The transverse-field Ising model on a polyhedron of 12 triangles and 1 hexagon, at Γ = 3

With Pauli matrices on 10 sites, H = C − Γ Σ Xᵢ and C = Σ J ZᵢZⱼ over 21 bonds:
J = −1 on the path 1–2–…–10, 1–6, 1–10, 2–8, 2–10, 3–8, 4–7, 4–8, 5–7, 6–10, 7–9, 7–10, 8–10
Bound the lowest energy E₀.

Bounds are rounded outwards (lower ones down, upper ones up), and the values g(b) are rounded down before they are summed. Errors come from the printed bounds.

C is least, −21, in 2 configurations, such as all up. So −21 − 10×3 = −51 ≤ E₀ ≤ −30, the energy with every X = 1. Give each site half of its bonds' energy, of size at most ½Σ|J|. Xᵢ anticommutes with that, so E₀ ≥ −4×√(3² + 1.5²) − 3×√(3² + 2²) − 3×√(3² + 3²) ≥ −36.961.

No off-diagonal element is positive, so E₀ ≥ min Hψ/ψ over configurations, for any ψ > 0 (Barta). Take ψ = r^(C/2) with r = 0.83. If flipping site i raises C by 2bᵢ, then Hψ/ψ = Σ g(bᵢ) with g(b) = −b/2 − 3×0.83ᵇ, which is at least −3.981 at b = 6, −3.424 at 4, −3.216 at 3, −3.067 at 2, −2.99 at 1, −3 at 0, −3.115 at −1, −3.355 at −2, −3.747 at −3, −4.322 at −4, −6.176 at −6. The worst configuration at each value of C:
C | configurations | down spins of the worst | Hψ/ψ
−21 | 2 | {} | 3g(6) + 3g(4) + 4g(3) ≥ −35.079
−15 | 8 | {1} | 2g(6) + 2g(4) + 3g(3) + 2g(2) + g(−3) ≥ −34.339
−13 | 6 | {2} | g(6) + 4g(4) + 2g(3) + 2g(1) + g(−4) ≥ −34.411
−11 | 12 | {1,2} | g(6) + 2g(4) + 2g(3) + 2g(2) + g(1) + g(−1) + g(−2) ≥ −32.855
−9 | 24 | {7} | 3g(4) + 2g(3) + 2g(2) + 2g(1) + g(−6) ≥ −34.994
−7 | 48 | {1,4} | 3g(4) + g(3) + 2g(2) + 2g(1) + g(−3) + g(−4) ≥ −33.671
−5 | 102 | {2,4} | 3g(4) + g(3) + g(2) + 2g(1) + g(−1) + 2g(−4) ≥ −34.294
−3 | 112 | {1,7} | g(4) + g(3) + 3g(2) + 2g(1) + g(0) + g(−3) + g(−6) ≥ −34.744
−1 | 120 | {2,7} | 4g(2) + 4g(1) + g(−4) + g(−6) ≥ −34.726
1 | 192 | {2,4,9} | g(4) + 2g(2) + 2g(1) + g(0) + g(−1) + g(−3) + 2g(−4) ≥ −34.044
3 | 210 | {1,3,7} | 2g(2) + 2g(1) + 3g(0) + 2g(−3) + g(−6) ≥ −34.784
5 | 132 | {1,3,5,7} | 2g(2) + g(1) + g(0) + g(−1) + 2g(−2) + 2g(−3) + g(−4) ≥ −33.765
7 | 48 | {2,4,6,7} | g(1) + 2g(0) + 2g(−1) + 3g(−2) + g(−3) + g(−4) ≥ −33.354
9 | 8 | {2,4,6,9} | 3g(0) + 3g(−1) + g(−3) + 3g(−4) ≥ −35.058
So Barta's bound is E₀ ≥ −35.079.

The eigenvector certifies −33.00275 ≤ E₀ ≤ −33.00274. It has mean X ≈ 0.82, and weight ≈ 0.14 on the 2 minima of C. Optimized Barta and Rayleigh bounds, with sizes counted after symmetry, and errors from that upper end relative to the 3.00274 that it gains below −30:
  log ψ ∝ C (1 parameter): −35.068 (69%) and −32.798 (6.8%)
  a weight per bond (5 parameters): −34.970 (66%) and −32.805 (6.6%)
  + ZᵢZⱼ at distance 2 (11 parameters): −34.045 (35%) and −32.974 (0.96%)
  + all ZᵢZⱼ (12 parameters): −33.660 (22%) and −32.978 (0.82%)
  + any function of each bᵢ (20 parameters, 0.1 s): −33.199 (6.5%) and −33.0005 (0.075%)
Minimizing ⟨H⟩ subject only to ⟨O†O⟩ ≥ 0 needs no enumeration. It gives −33.440 (15%; 40 moments) with O spanned by 1 and single Paulis, −33.440 (15%; 96 moments) with bond ZZ too and −33.028 (0.84%; 635 moments, 0.8 s) with all bond strings.

The two simple lower bounds at other fields, each retuned:
Γ | anticommutation ≥ | r | Barta ≥ | E₀ ≤
0.25 | −21.17 | 0.53 | −21.23 | −21.08
1 | −23.41 | 0.675 | −23.14 | −22.29
10 | −102.37 | 0.9488 | −101.37 | −100.58